Heisenberg octahedron of six spins with a mode that reaches two spins

With Pauli matrices X, Y, Z, and no cut-off on the quanta, whose energy is the unit,
H = h + a†a + gV(a + a†), g = 0.5,
h = 0.5(Z₁ + Z₂ + Z₃ + Z₄ + Z₅ + Z₆) + 0.5(X₁X₂ + Y₁Y₂ + Z₁Z₂ + X₁X₃ + Y₁Y₃ + Z₁Z₃ + X₁X₄ + Y₁Y₄ + Z₁Z₄ + X₁X₅ + Y₁Y₅ + Z₁Z₅ + X₂X₃ + Y₂Y₃ + Z₂Z₃ + X₂X₄ + Y₂Y₄ + Z₂Z₄ + X₂X₆ + Y₂Y₆ + Z₂Z₆ + X₃X₅ + Y₃Y₅ + Z₃Z₅ + X₃X₆ + Y₃Y₆ + Z₃Z₆ + X₄X₅ + Y₄Y₅ + Z₄Z₅ + X₄X₆ + Y₄Y₆ + Z₄Z₆ + X₅X₆ + Y₅Y₆ + Z₅Z₆),
V = Z₃ + Z₆.
Enclose the lowest energy E.

Bounds, which may include a small safety margin, are rounded outwards (lower ones down, upper ones up). Gaps come from the printed numbers.

h has the lowest level −6.000. With |A|² = A†A, dropping |a + gV|² leaves h − 0.25V² ≥ −6.409, where
V² = 2 + 2Z₃Z₆.
The bound ignores the commutators
C = [h, V] = −i(X₁Y₃ − Y₁X₃ + X₂Y₃ − Y₂X₃ + X₂Y₆ − Y₂X₆ − X₃Y₅ + Y₃X₅ + X₄Y₆ − Y₄X₆ + X₅Y₆ − Y₅X₆),
D = [V, C] = −2(X₁X₃ + Y₁Y₃ + X₂X₃ + Y₂Y₃ + X₂X₆ + Y₂Y₆ + X₃X₅ + Y₃Y₅ + X₄X₆ + Y₄Y₆ + X₅X₆ + Y₅Y₆),
C†C = 12 + 2(X₁X₂ + Y₁Y₂ − Z₁Z₃ + X₁X₅ + Y₁Y₅ − Z₂Z₃ + X₂X₄ + Y₂Y₄ − Z₂Z₆ − Z₃Z₅ + X₄X₅ + Y₄Y₅ − Z₄Z₆ − Z₅Z₆) + 4(X₂X₅ + Y₂Y₅ + X₃X₆ + Y₃Y₆) + 2(X₁X₂Y₃Y₆ − X₁Y₂Y₃X₆ − Y₁X₂X₃Y₆ + Y₁Y₂X₃X₆ + X₁Y₃X₄Y₆ − X₁Y₃Y₄X₆ − Y₁X₃X₄Y₆ + Y₁X₃Y₄X₆ + X₁Y₃X₅Y₆ − X₁Y₃Y₅X₆ − Y₁X₃X₅Y₆ + Y₁X₃Y₅X₆ + X₂Y₃X₄Y₆ − X₂Y₃Y₄X₆ − Y₂X₃X₄Y₆ + Y₂X₃Y₄X₆ − X₂X₃Y₅Y₆ − X₂Y₃Y₅X₆ − Y₂X₃X₅Y₆ − Y₂Y₃X₅X₆ − X₃X₄Y₅Y₆ + X₃Y₄Y₅X₆ + Y₃X₄X₅Y₆ − Y₃Y₄X₅X₆) + 4(X₂Y₃X₅Y₆ + Y₂X₃Y₅X₆).

Eigenstates have ⟨[H, Va]⟩ = ⟨(C − V)a − gV²⟩ = 0. Adding cg times this and its adjoint turns the square into |a + g(1 − c)V − gcC|², and leaves h − g²[(1 + c²)V² − c(1 − c)D + c²C†C]. Its lowest level, a lower bound on E for any c, is at least −6.240 at c = 0.1, −6.202 at 0.15, −6.193 at 0.2, −6.215 at 0.25 and −6.269 at 0.3 (near the best of eleven values tried, 10 ms in all). For c = 0.2 the operator is
h − 0.26V² + 0.04D − 0.01C†C.

The adiabatic bound works with the coordinate q = (a + a†)/2 instead. The zero-point energy of an oscillator of frequency κ gives a†a ≥ (1 − κ²)q² − (1 − κ)/2, and what is left can be minimized at each q. The lowest level of h + qV is concave in q, so it lies above its chords, and its slope is at most 2 in size. At q = −1.2, −1, …, 1.2 it is at least −6.756, −6.527, −6.335, −6.186, −6.082, −6.021, −6.001, −6.021, −6.082, −6.186, −6.34, −6.701, −7.069. With κ = 0.5 the worst piece is −6.001 − 0.1q + 0.75q² − 0.25, at q ≈ 0.067, so E ≥ −6.255. A finer and wider grid gives −6.251 at κ = 0.5, and a coherent state at q = 0 gives E ≤ −5.999.

Ritz gives −6.091 with 1 quantum, −6.1073 with 2 and −6.110845 with 4. From below, E ≥ x if every 64×64 pivot Fₙ = h + n − x − (n + 1)g²VFₙ₊₁⁻¹V is positive, where a completed square shows Fₙ ≥ n/2 for large n. With that and Ritz at 17 quanta, E is in [−6.1109171, −6.1109170] (60 ms). Relative to the shift from h's level (≈ 0.111) the gaps are 269% (square), 74% (commutator) and 126% (adiabatic).

uncertified means | h | V² | D | C†C
lowest level at c = 0 | −5.92 | 1.94 | 9.35 | 13.20
at c = 0.2 | −5.96 | 1.76 | 8.88 | 12.93
Ritz state, with ⟨a†a⟩ ≈ 0.060 | −5.89 | 1.62 | 8.25 | 14.17

As g varies, with the lower bounds on the left:
g | square | commutator (c) | adiabatic (κ) | E | coherent state
0.125 | −6.022 | −6.011 (0.2) | −6.016 (0.97) | [−6.006, −6.005] | −5.999
0.25 | −6.088 | −6.042 (0.2) | −6.051 (0.9) | [−6.024, −6.023] | −5.999
0.375 | −6.211 | −6.100 (0.2) | −6.126 (0.75) | [−6.057, −6.056] | −5.999
0.5 | −6.409 | −6.193 (0.2) | −6.251 (0.5) | [−6.111, −6.110] | −5.999
0.75 | −7.126 | −6.860 (0.1) | −7.282 (0.1) | [−6.824, −6.823] | −6.810
1 | −8.592 | −8.513 (0.05) | −8.956 (0.05) | [−8.478, −8.477] | −8.469